Gap at charge neutrality of a Dirac cone in a rectangular superlattice with plane group pm

In the infinite plane, H = σ·p + U + mσz with p = −i∇ and

U = 0
m = 0.3 − 0.1 C₁ + 0.2 C₂ + 0.2 C₃
C₁ = cos y
C₂ = sin y
C₃ = cos x sin y

The coordinates are the phases of the reciprocal basis vectors b₁ and b₂, the second anticlockwise of the first, and energies are in units of ħ|b₁| times the cone's velocity. Reciprocal vectors G = (h, j) have integer entries, and |G|² = h² + 0.5j². Number the bands in order as …, −1, 1, …, continuing from the bare cones. Bound Δ = min E₁(k) − max E₋₁(k). Γ is the point k = 0.

Bounds, including those on ‖W‖ and |k| below, are rounded outwards (lower ones down, upper ones up). Percentages and bounds on Δ come from the printed numbers.

Subdivision bounds the two entries of W = U + mσz: −0.12 ≤ 0.3 − 0.1 C₁ + 0.2 C₂ + 0.2 C₃ ≤ 0.72 and −0.72 ≤ −0.3 + 0.1 C₁ − 0.2 C₂ − 0.2 C₃ ≤ 0.12. So ‖W‖ ≤ 0.72.

H has no lowest level, so a truncated matrix A gives no bound by itself. In the window |E| < 0.66, and for |k| ≤ 0.613, an omitted wave keeps a margin d = |G| − 0.613 − 0.72 − 0.66. If every d is positive, the omitted block of H − E has an inverse between ±1/d, even while W is being switched on. So by the Schur complement, with N states kept, bands −1 and 1 lie between levels N/2 and N/2 + 1 of A − R and the same levels of A + R, where R = Σ W|p⟩⟨p|W/d over the omitted states. A bound counts only if it falls inside the window. Where a coarse search puts the edges:

states | least d | E₋₁ at (0, 0), in A | certified | E₁ at (0, 0), in A | certified
22 | (√3 − 0.613) − 1.38 ≈ −0.26 | −0.2695 | no bound | 0.2695 | no bound
46 | (√5.5 − 0.613) − 1.38 ≈ 0.35 | −0.26984 | [−0.26990, −0.26978] | 0.26984 | [0.26978, 0.26990]

In A, E₋₁ is too high with 22 states, and E₁ is too low with 22 states. The lattice's symmetries, with the spin turned to match and time reversed for each reflection, leave 1/2 of the zone, a quadrilateral with corners X = (1/2, 0), X′ = (−1/2, 0), S = (1/2, 1/2) and S′ = (−1/2, 1/2).

k | bare cones | E₋₁ | E₁
(0, 0) | 0, 0 | [−0.270, −0.269] | [0.269, 0.270]
(0, 1/2) | −0.35, 0.35 | [−0.354, −0.352] | [0.352, 0.354]
X | −0.50, 0.50 | [−0.545, −0.543] | [0.543, 0.545]
S | −0.61, 0.61 | [−0.572, −0.567] | [0.567, 0.571]

A is affine in k. On a triangle, the top Ritz value of A + R in the centre's states up to band −1 is convex, and so greatest at a corner. Six triangles give E₋₁ ≤ −0.240:

corners | top Ritz value there
(−1/4, 1/8), X′, S′ | −0.361, −0.524, −0.540
(0, 1/4), (−1/4, 1/8), S′ | −0.240, −0.360, −0.528
(0, 1/4), S, S′ | −0.296, −0.344, −0.343
(1/4, 1/8), S, (0, 1/4) | −0.360, −0.529, −0.240
X, X′, (0, 1/4) | −0.261, −0.260, −0.288
X, S, (1/4, 1/8) | −0.523, −0.539, −0.361

For E₁, add to A − R a large multiple of the projector on the centre's states up to band −1. By its rank, the least eigenvalue is still at most the level that bounds E₁. That is concave, and so least at a corner. Six triangles give E₁ ≥ 0.240:

corners | least eigenvalue there
(−1/4, 1/8), X′, S′ | 0.361, 0.523, 0.539
(0, 1/4), (−1/4, 1/8), S′ | 0.240, 0.360, 0.528
(0, 1/4), S, S′ | 0.296, 0.338, 0.340
(1/4, 1/8), S, (0, 1/4) | 0.359, 0.527, 0.240
X, X′, (0, 1/4) | 0.256, 0.256, 0.288
X, S, (1/4, 1/8) | 0.523, 0.539, 0.360

Conversely, E₋₁ ≥ −0.26990 at Γ and E₁ ≤ 0.26990 there too, so Δ ≤ 0.53980. The slack is the distance to that, as a share of its size. Now bisect the worst cell repeatedly, each half keeping its parent's bound if that is better.

triangles | max E₋₁ ≤ | min E₁ ≥ | Δ ≥ | slack | time
6 + 6 | −0.240 | 0.240 | 0.480 | 11% | 64 ms
24 + 24 | −0.260 | 0.258 | 0.518 | 4.0% | 0.3 s
100 + 100 | −0.26977 | 0.26977 | 0.53954 | 0.048% | 1.4 s

So 0.53954 ≤ Δ ≤ 0.53980. Discarding the cells whose bounds rule them out puts the maximum within 0.017 of Γ and the minimum within 0.017 of Γ, up to symmetry.